A Landau-level droplet of six bosons at L = 20 with contact repulsion: bounds from smaller clusters

Six bosons in the plane are restricted to one Landau level, with orbitals of angular momentum 0, 1, 2, … and total angular momentum L = 20, which leaves 282 states. A pair of relative angular momentum m (even) has the energy V_m = 1 at m = 0 and 0 beyond. Bound the least interaction energy E.

Bounds are rounded outwards (lower ones down, upper ones up). Gaps come from the printed numbers.

The energy is Σ V_m n_m, where n_m ≥ 0 is the mean number of pairs with that m, so conditions on the n_m bound it from below. The m of the 15 pairs sum to 6/2 times the part of L that isn't in the centre of mass, so Σ m n_m ≤ 6·20/2 = 60, a mean m ≤ 4. That allows n₂ = 15, so it gives only E ≥ 0.

The guiding-centre structure factor at wave number √x is a mean square. Averaged over directions, that says S(x) = 3 exp(x/2) + Σ n_m L_m(x) ≥ 0, with Laguerre's L_m. With the first term rounded up, that optimum has S(1.5) ≈ 6.36 + 15·(−0.875) ≈ −6.8. Imposing it at 19 points up to x = 5 moves the optimum to n₂ ≈ 10.33, n₆ ≈ 1.08 and n₈ ≈ 3.59, and gains nothing.

Clusters give another bound. Let e_k(M) be the least energy of k particles with angular momentum M. Any k of the six have the same energy per pair as the whole, and a mean internal M ≤ 20(k − 1)/5, so the lower convex hull of e_k over all M ≤ 20 bounds that energy. Only M near the mean are listed, but the hull also takes in the others, bounded by diagonalization or by the hull for k − 1.
k = 3, mean M ≤ 8: the bound on e₃(6) is already 0, so there is no gain.
k = 4, mean M ≤ 12: the bound on e₄(12) is already 0, so there is no gain.
k = 5, mean M ≤ 16: for M = 11 to 20, e₅ ≥ 1.8005, 1.2296, 1.2296, 1.2296, 0.6294, 0.6294, 0.6294, 0.6294, 0.6294, 0. The hull rests on M = 15 and 20, so E ≥ (15/10)·[(4/5)·0.6294 + (1/5)·0] ≥ 0.75.

From above, the best single configuration, in the orbitals 0² 5⁴ (exponents are occupations), has n₀, n₂, …, n₁₄ ≈ 2.98, 5.82, 3.20, 0.70, 0.82, 1.48, 0, 0 and, from all its unrounded n_m, E ≤ 2.98. Diagonalization gives 1.14, 6.71, 2.31, 2.30, 1.39, 0.73, 0.36, 0.06 and E ≤ 1.15.
bound | largest matrix | E ≥ | gap/1.15 | time
pairs | 1 | 0.00 | 100% | –
pairs and S(x) | 1 | 0.00 | 100% | 2 ms
k = 3 | 21 | 0.00 | 100% | 10 ms
k = 4 | 72 | 0.00 | 100% | 30 ms
k = 5 | 192 | 0.75 | 35% | 40 ms

For L = 17 to 22, the best of these methods, rerun at each L, put E in [1.36, 2.15], [1.12, 1.71], [0.94, 1.71], [0.75, 1.15], [0.60, 1.15], [0.45, 1.15].